Seven quantum particles joined as a network of 7 bonds: bounds from springs

Seven distinguishable particles of mass 1 move in the three-dimensional continuum at zero total momentum. They are bonded along 12, 23, 34, 35, 36, 37, 67, and H = Σpᵢ²/2mᵢ + Σ_bonds v(r), with ħ = 1. Bound the ground-state energy E for v = ln r and v = r⁴.

Bounds are rounded outwards (lower ones down, upper ones up), and the constants in their formulas in the safe direction. Percentages come from the printed numbers.

If the kinetic energy is at least Σap², with each p conjugate to its bond, then E is at least the sum of the lowest levels e(a) of ap² + v. The naive split divides each particle's 1/2m equally among its bonds. Any springs kr²/2 on the bonds give a split that wastes nothing: if their ground state has ⟨r²⟩ = (3/2)D on a bond, then a = kD²/2 and p = Σₗ⟨rₗ·r⟩pₗ/⟨r²⟩ (optimized Hall–Post). In the tables D, a and e are rounded down in turn, and sums count each bond of a row. For k = 1 the normal modes' z = ω² solve (z − 1)²(z − 3)(z³ − 9z² + 19z − 7) = 0, and are 0.466, 1, 1, 2.48, 3, 6.05, so Σω = ΣD ≈ 8.45.
bonds | naive a | D | a
12 | 1/2 + 1/4 = 3/4 | 1.35284 | 0.91508
23 | 1/4 + 1/10 = 7/20 | 1.21317 | 0.73589
34, 35 | 1/10 + 1/2 = 3/5 | 1.28804 | 0.82952
36, 37 | 1/10 + 1/4 = 7/20 | 1.07671 | 0.57965
67 | 1/4 + 1/4 = 1/2 | 1.15470 | 0.66666

For v = ln r, scaling gives e(a) ≥ 1.04433 + (ln a)/2. The best springs obey k ∝ 1/D, solved by iteration (0.05 s) and rounded.
bond | naive e | e at k = 1 | tuned k | D | a | e
12 | 0.9004 | 0.9999 | 0.66 | 1.65558 | 0.90451 | 0.9941
23 | 0.5194 | 0.8909 | 0.81 | 1.35195 | 0.74024 | 0.8939
34 (×2) | 0.7889 | 0.9508 | 0.73 | 1.49679 | 0.81773 | 0.9437
36 (×2) | 0.5194 | 0.7716 | 1 | 1.09505 | 0.59956 | 0.7885
67 | 0.6977 | 0.8415 | 0.92 | 1.18678 | 0.64788 | 0.8273
Summing over bonds gives E ≥ 4.7341 (naive), 6.1771 (k = 1) and 6.1797 (tuned k). Parabolas α + 0.372 kr²/2 that touch v lie above it, so envelope theory gives Σα + (3/2)Σω ≤ 0.6306 + 11.4826 × √0.372, and E ≤ 7.6341. A Gaussian with variances sD has ⟨H⟩ ≤ 2.8707/s + 3.5 ln s + 3.5364, so E ≤ 6.3427 at s = 0.82. Write it as exp(−ρ²/4s). Any function of this hyperradius ρ sees at most −0.63794∇² + 7 ln ρ − 6.3818 in 18 dimensions, the operator that reproduces those terms, so E ≤ 6.3106.
Thus 6.1797 ≤ E ≤ 6.3106. Relative to ⟨T⟩ = 3.5, the three splits fall short by 45%, 3.8% and 3.7%, and the envelope misses by 38%. Tuning the springs closes 2% of the gap left at k = 1.

For v = r⁴, scaling gives e(a) ≥ 3.79967 a^(2/3). The best springs obey k ∝ D, solved by iteration (0.06 s) and rounded.
bond | naive e | e at k = 1 | tuned k | D | a | e
12 | 3.136 | 3.58139 | 1 | 1.35549 | 0.91867 | 3.59075
23 | 1.887 | 3.09709 | 0.93 | 1.25674 | 0.73441 | 3.09294
34 (×2) | 2.703 | 3.35452 | 0.97 | 1.31153 | 0.83425 | 3.36726
36 (×2) | 1.887 | 2.64153 | 0.85 | 1.15697 | 0.56889 | 2.60874
67 | 2.393 | 2.89967 | 0.9 | 1.22859 | 0.67924 | 2.93603
Summing over bonds gives E ≥ 16.596 (naive), 21.57025 (k = 1) and 21.57172 (tuned k). Parabolas α + 4.05 kr²/2 that touch v lie below it, so envelope theory gives Σα + (3/2)Σω ≥ −6.153 + 12.211 × √4.05, and E ≥ 18.421. A Gaussian with variances sD has ⟨H⟩ ≤ 3.0530/s + 165.66 s², so E ≤ 21.844 at s = 0.21. Functions of its hyperradius see at most −0.67845∇² + 0.46017 ρ⁴ in 18 dimensions, so E ≤ 21.772.
Thus 21.57172 ≤ E ≤ 21.772. Relative to the best upper bound, the three splits fall short by 24%, 0.93% and 0.92%, and the envelope misses by 15%. Tuning the springs closes under 1% of the gap left at k = 1.